A one-dimensional cluster A₂BC with contact forces

The real line holds two bosons A of mass 1, one particle B of mass 1 and a fixed centre C. H = Σpᵢ²/2mᵢ + Σgᵢⱼδ(xᵢ − xⱼ) over six pairs (ħ = 1), where g(AA) = −4, g(AB) = −4, g(AC) = −2 and g(BC) = −3. Is A₂BC stable, and where is the bottom E of its spectrum?

Decimal bounds, including those on the margin of stability, are rounded outwards (lower ones down, upper ones up). Percentages come from the printed bounds.

A pair of reduced mass μ has the cusp exp(−κ|x|), with κ = −μg: κ(AA) = 4 × 1/2 = 2, κ(AB) = 4 × 1/2 = 2, κ(AC) = 2 × 1 = 2 and κ(BC) = 3 × 1 = 3. So A₂ is bound at −½ × 2 × 4 = −4, AB is bound at −½ × 2 × 4 = −4, AC is bound at −½ × 2 × 2 = −2 and BC is bound at −½ × 3 × 3 = −9/2.

Share each particle's kinetic energy equally among its attractive pairs (three for A, three for B), which then have reduced masses μ(AA) = 3/2, μ(AB) = 3/2, μ(AC) = 3 and μ(BC) = 3. That gives E ≥ −Σμg²/2 = −123/2 = −61.5000.

Barta: E is at least the least Hψ/ψ of any positive ψ. The product ψ of the six cusps cancels every δ, and decays in each gap at the rate a = Σκ of the pairs spanning it. With vᵢ = −∂ᵢ ln ψ/mᵢ, the six orderings up to reflection have
ordering | a | v | Hψ/ψ = −Σ½mv² | probability
AABC | 6, 8, 7 | −6, −2, 1, 0 | −18 − 2 − 1/2 = −41/2 | 189/1054
AACB | 6, 8, 7 | −6, −2, 0, 7 | −18 − 2 − 49/2 = −89/2 | 189/1054
ABAC | 6, 9, 7 | −6, −3, 2, 0 | −18 − 9/2 − 2 = −49/2 | 84/527
ABCA | 6, 9, 6 | −6, −3, 0, 6 | −18 − 9/2 − 18 = −81/2 | 98/527
ACAB | 6, 9, 7 | −6, 0, 2, 7 | −18 − 2 − 49/2 = −89/2 | 84/527
BAAC | 7, 9, 7 | −7, −2, 2, 0 | −49/2 − 2 − 2 = −57/2 | 72/527
The least value, in AACB and ACAB, proves E ≥ −89/2 = −44.5000. The probabilities go as 1/Πa, and averaging gives E ≤ −35919/1054 ≤ −34.0787.

The v need not be a gradient. Squaring ∂ᵢ + mᵢvᵢ proves E ≥ −max Σ½mv² whenever the separation speeds of two neighbours, before and after their exchange, add up to at least −2g: 8 for AA, 8 for AB, 4 for AC and 6 for BC. The centre C keeps v = 0. The optimum rounds to this, with v reversed and negated in mirror images.
ordering | v | Σ½mv²
AABC | −7.62, −3.62, −0.47, 0 | 35.69485
AACB | −6.06, −2.06, 0, 5.53 | 35.77405
ABAC | −7.41, −3.99, 0.86, 0 | 35.7839
ABCA | −6.24, −3, 0, 4.86 | 35.7786
ACAB | −4.79, 0, 1.94, 6.7 | 35.79885
BAAC | −7.79, −3.21, 0.79, 0 | 35.80615
In ABCA, for instance, AB has 3.24 + 4.76 = 8 with BACA, BC has 3 + 3 = 6 with ACBA and CA has 4.86 − 0.86 = 4 with ABAC. Hence E ≥ −35.80615.

For an upper bound, let the rate in a gap depend freely on the two groups that it separates: a = 6 for A–ABC, 6.6 for B–A₂C, 8.7 for C–A₂B, 8.6 for A₂–BC and 9.3 for AB–AC.
ordering | probability, rounded to sum to 1 | v | Σ½mv² | contacts Σga
AABC | 0.1505 | −6, −2.6, −0.1, 0 | 21.39 | −24 − 34.4 − 26.1 = −84.5
AACB | 0.1984 | −6, −2.6, 0, 6.6 | 43.16 | −24 − 17.2 − 19.8 = −61
ABAC | 0.1392 | −6, −3.3, 0.6, 0 | 23.63 | −24 − 37.2 − 17.4 = −78.6
ABCA | 0.2018 | −6, −3.3, 0, 6 | 41.45 | −24 − 27.9 − 12 = −63.9
ACAB | 0.1835 | −6, 0, 2.7, 6.6 | 43.43 | −12 − 18.6 − 26.4 = −57
BAAC | 0.1266 | −6.6, −2.7, 0.6, 0 | 25.61 | −26.4 − 37.2 − 17.4 = −81
The unrounded entries give E ≤ −34.7252, and sums of 3, 8 and 24 such functions, with identical particles told apart and then symmetrized, give −34.8222, −35.1107 and −35.2494 (1.2 s).

Against E ≤ −35.2494, relative gaps are 74% for shared kinetic energy, 26% for Barta and 1.5% for the unrounded v, whose bound is −35.7763 (10 ms). Uncertified, the optimum's multipliers (and the trial state) give probability 0.233 (0.221) to ABCA, 0.231 (0.214) to AACB and 0.217 (0.199) to ACAB, the trial state's three likeliest orderings, while ⟨δ⟩ is 3.35 (3.31) for AA, 3.48 (3.41) for AB, 4.05 (4.04) for AC and 4.71 (4.61) for BC.

The same bound on the fragments gives thresholds of −16 for C + A₂B, at least −14.5076 for A + ABC, at least −11.1112 for B + A₂C, −17/2 for A₂ + BC and −6 for AB + AC. So A₂BC is stable, by at least 19.2494 and at most 19.7763, against C + A₂B.